A two-dimensional exciton moving across a magnetic field

An electron and a hole with mass ratio m_h/m_e = 1 have pseudomomentum K = 1 across a field B = 2, which puts their guiding centres K/B = 0.5 apart. In units with reduced mass and Coulomb coupling 1, their relative motion has H = ½p² + ½(x − 0.5)² + ½y² − 1/r. Enclose E, the lowest level with even parity under y → −y, in the 2D continuum.

Bounds, including intermediate ones, are rounded outwards (lower ones down, upper ones up), and each ε up to which W ≥ 0 is proved is rounded down. Gaps and percentages come from the printed numbers.

Expanded, H = H₀ − 1/r with H₀ = ½p² + ½r² − ½x + 0.125. Its normal modes have Ω = 1 along x; Ω = 1 along y. So its spectrum in the sector starts at E₀ = 1.

Dropping the harmonic terms leaves the Coulomb level n = 1/2, so E ≥ −2. Giving 0.47p² to the attraction puts its level n = 1/2 at −2/0.94. Then H₀ − 0.47p² starts at 1·√0.06 ≥ 0.244. Together, E ≥ −1.884. From above, the trial function e^(−λr) with n, abs(m) = 1/2, 0 has ⟨H⟩ = 0.5λ² − 2λ + 0.125 + 0.75/λ², and λ = 2.2 gives E ≤ −1.700.

To prove E ≥ ε, show that H − ε has no negative eigenvalue. For a share t of the kinetic energy, write H − ε = [t(p² + λ²)/2 − 1/r] + W. The bracket is diagonal in the Sturmians, which are Coulomb functions with the common exponent λ and ⟨1/r⟩ = 1. Its entries are tλn − 1, with n = radial nodes + |m| + ½, so only the first few are negative. If W ≥ 0, then W ≥ WP(PWP)⁻¹PW for any projector P (Aronszajn), and with P on a few Sturmians that leaves a finite matrix. For one function φ, with w = ⟨s, Wφ⟩ on each Sturmian s, the determinant changes sign, so that one negative eigenvalue is lifted, if ⟨φ, Wφ⟩ + Σw²/(tλn − 1) < 0. Sturmians left out of a table have w = 0.

Take t = 0.72, λ = 2.5 and ε = −1.73. Then H₀ − 0.36p² starts at 1·√0.28 ≥ 0.52915. That is at least ε + tλ²/2 = 0.52, so W ≥ 0. For the single Sturmian φ with n, abs(m) = 1/2, 0,
  Wφ = [0.35/r − 1.27 + ½r² − ½x]φ.
The table has each operator's element between s and φ at λ = 1. By scaling, w is their sum with the weights −1.27/2.5 = −0.508, 0.5/2.5³ = 0.032 and −0.5/2.5² = −0.08, plus 0.35 for s = φ.
s (n, abs(m)) | overlap | r² | x | w | tλn − 1 | w²/(tλn − 1)
1/2, 0 | 1/2 | 3/4 | 0 | 0.1200 | −0.1 | −0.1440
3/2, 0 | −1/2 | −9/4 | 0 | 0.1820 | 1.7 | 0.01948
3/2, 1 | 0 | 0 | 3/4 | −0.06000 | 1.7 | 0.002118
5/2, 0 | 0 | 9/4 | 0 | 0.07200 | 3.5 | 0.001481
5/2, 1 | 0 | 0 | −√3/4 | 0.03464 | 3.5 | 3.4e-4
7/2, 0 | 0 | −3/4 | 0 | −0.02400 | 5.3 | 1.1e-4
The last column and ⟨φ, Wφ⟩ = 0.1200 add up to −4.7e-4 < 0. That lifts the bracket's only negative entry, so E ≥ −1.73.

Now P takes all Sturmians with n ≤ N. The upper bound is Rayleigh–Ritz's in the same shells, with its own λ, and both are checked in interval arithmetic.
N | functions | λ | t | lower | upper | gap/binding | seconds, given λ
1/2 | 1 | 2.3 | 0.815 | −1.7260 | −1.700 | 0.0095 | 0.02
3/2 | 3 | 1.9 | 0.994 | −1.72398 | −1.7207 | 0.0012 | 0.01
5/2 | 6 | 2.4 | 0.766 | −1.723388 | −1.72264 | 2.7e-4 | 0.02
9/2 | 15 | 2.4 | 0.7662 | −1.7233119 | −1.723291 | 7.7e-6 | 0.03
13/2 | 28 | 3 | 0.5345 | −1.72330511 | −1.72330442 | 2.5e-7 | 0.04
The binding energy obeys 2.72330442 ≤ E₀ − E ≤ 2.72330511, and relative gaps use its lower end. The earlier lower bounds fall short of the best upper one by 10% (free atom), 5.9% (shared kinetic energy) and 0.25% (one-function projection).

Perturbation theory from −2 adds 0.3125 at first order, and −0.03882 (|m| = 0) and −21/1024 (|m| = 1) at second order. Its total, −1.7468, is below the best lower bound by 0.86% of the binding energy.

At N = 5/2 and λ = 2.4, a small t leaves more Sturmians with tλn < 1, and a large t makes W ≥ 0 fail sooner:
t | 1/(tλ) | W ≥ 0 is proved up to ε = | lower
0.08 | 5.21 | 0.728 | none found
0.2 | 2.08 | 0.318 | −1.7318
0.4 | 1.04 | −0.378 | −1.7253
0.766 | 0.544 | −1.723 | −1.723388
0.88 | 0.473 | −2.188 | −2.189

The best Ritz function's moments (uncertified), with the first trial's in brackets, are ⟨1/r⟩ ≈ 4.23 (4.40), ⟨x²⟩ ≈ 0.155 (0.155), ⟨y²⟩ ≈ 0.149 (0.155) and ⟨x⟩ ≈ 0.0490 (0). The weights of abs(m) = 0, 1 and 2 are 0.99587, 0.00411 and 1.7e-5.

Other levels, bounded the same way:
sector | level | lower | upper | level − E ≥ | ≤
odd in y | 1 | 1.0867 | 1.0868 | 2.8100 | 2.8102

Varying K/B, which leaves E₀ the same:
K/B | binding at least | at most
0.05 | 2.8348 | 2.8351
0.3 | 2.7955 | 2.7956
0.5 | 2.7233 | 2.7234
0.65 | 2.6455 | 2.6456